Ranking 4 shapes of H₆⁵⁺

Shape I: Sites 1–6 are fixed in the xy plane at (0,1), (1,0), (1,1), (2,1), (3,1) and (4,1), in units of 1.4.
Shape II: Sites 1–6 are fixed in the xy plane at (0,1), (1,1), (2,0), (2,1), (3,1) and (4,1), in units of 1.4.
Shape III: Sites 1–6 are fixed in the xy plane at (0,0), (1,0), (1,1), (1,2), (2,2) and (3,2), in units of 1.4.
Shape IV: Sites 1–6 are fixed in the xy plane at (0,1), (1,0), (1,1), (1,2), (2,1) and (3,1), in units of 1.4.
Each site holds a proton. An electron in ℝ³ has H = −½Δ − Σ Zᵢ/rᵢ in atomic units, Zᵢ being the 6 charges and rᵢ its distances to them. How do I, II, III and IV rank by the ground energy E, and by E + U with the nuclear repulsion U?

Bounds are rounded outwards (lower ones down, upper ones up). Differences and the percentage come from the printed bounds.

First, each one's point group, its repulsion, and the upper bound from an atomic orbital exp(−Zᵢrᵢ) on the best site:
I (Cs): U = 5/1.4 + 2/√3.92 + 3/2.8 + 1/√9.8 + 2/4.2 + 1/√19.6 + 1/5.6 is in [6.853086, 6.853087]. Site 3 feels the potential 3/1.4 + 1/2.8 + 1/4.2 ≈ 2.74, and gives E ≤ −2.92.
II (C₂v): U = 5/1.4 + 2/√3.92 + 3/2.8 + 2/√9.8 + 2/4.2 + 1/5.6 is in [6.946648, 6.946649]. Site 4 feels the potential 3/1.4 + 2/2.8 ≈ 2.86, and gives E ≤ −3.03.
III (Cs): U = 5/1.4 + 2/√3.92 + 2/2.8 + 3/√9.8 + 2/√15.68 + 1/√25.48 is in [6.957365, 6.957366]. Site 3 feels the potential 2/1.4 + 2/1.98 + 1/3.13 ≈ 2.76, and gives E ≤ −2.98.
IV (C₂v): U = 5/1.4 + 4/√3.92 + 3/2.8 + 2/√9.8 + 1/4.2 is in [7.540134, 7.540135]. Site 3 feels the potential 4/1.4 + 1/2.8 ≈ 3.21, and gives E ≤ −3.29.

By Lieb's monotonicity theorem, E can't fall if none of the 15 distances shrinks. No matching of equal nuclei does that for any two of I, II, III and IV.

Write E = −k²/2. Relative to −½Δ + k²/2, each k/rᵢ has the eigenvalue 1/n on the nth shell of Sturmians (hydrogen orbitals with exponent k) about its site. Raising these to 1/(N+1) past shell N can only strengthen the attraction, and dropping them only weaken it, so finite matrices enclose E (Birman–Schwinger). The table has these enclosures, and how many of the 6 pairs they order.
N | I | II | III | IV | by E | by E+U | time
2 | [−4.09, −2.15] | [−4.10, −2.19] | [−4.07, −2.13] | [−4.18, −2.41] | 0 | 0 | 0.1 s
4 | [−3.39, −2.92] | [−3.43, −3.01] | [−3.36, −2.97] | [−3.66, −3.39] | 1 | 0 | 0.2 s
6 | [−3.29, −3.16] | [−3.357, −3.277] | [−3.290, −3.219] | [−3.616, −3.570] | 3 | 3 | 0.3 s
8 | [−3.271, −3.236] | [−3.346, −3.321] | [−3.279, −3.255] | [−3.608, −3.591] | 5 | 5 | 0.8 s
10 | [−3.267, −3.251] | [−3.342, −3.330] | [−3.276, −3.264] | [−3.6052, −3.5970] | 5 | 6 | 3.0 s

N = 10 leaves open I/III in E. The ground state is invariant under its point group, and the same shells give a floor ρ under the second invariant level. So an invariant Gaussian trial function with variance σ² has Temple's E ≥ ⟨H⟩ − σ²/(ρ − ⟨H⟩).
I: 492 functions (33 s) give E ≤ ⟨H⟩ ≤ −3.2613283 and σ² ≤ 4.57×10⁻⁵; with ρ = −2.78, E(I) ≥ −3.2613283 − 4.57×10⁻⁵/0.4813283 ≥ −3.261424.
III: 492 functions (34 s) give E ≤ ⟨H⟩ ≤ −3.271278 and σ² ≤ 5.07×10⁻⁵; with ρ = −2.83, E(III) ≥ −3.271278 − 5.07×10⁻⁵/0.441278 ≥ −3.27140.

With the best bounds above, the differences in E are II − IV in [0.255, 0.276], III − II in [0.058, 0.071] and I − III in [0.00985, 0.01008]. So IV < II < III < I. The widest enclosure is 3.6% of the least difference between IV and I, 0.335576. Despite a smaller U, II binds the electron better than III. The differences in E + U are II − I in [0.012, 0.025], III − II in [0.069, 0.082] and IV − III in [0.2488, 0.2572]. So I < II < III < IV.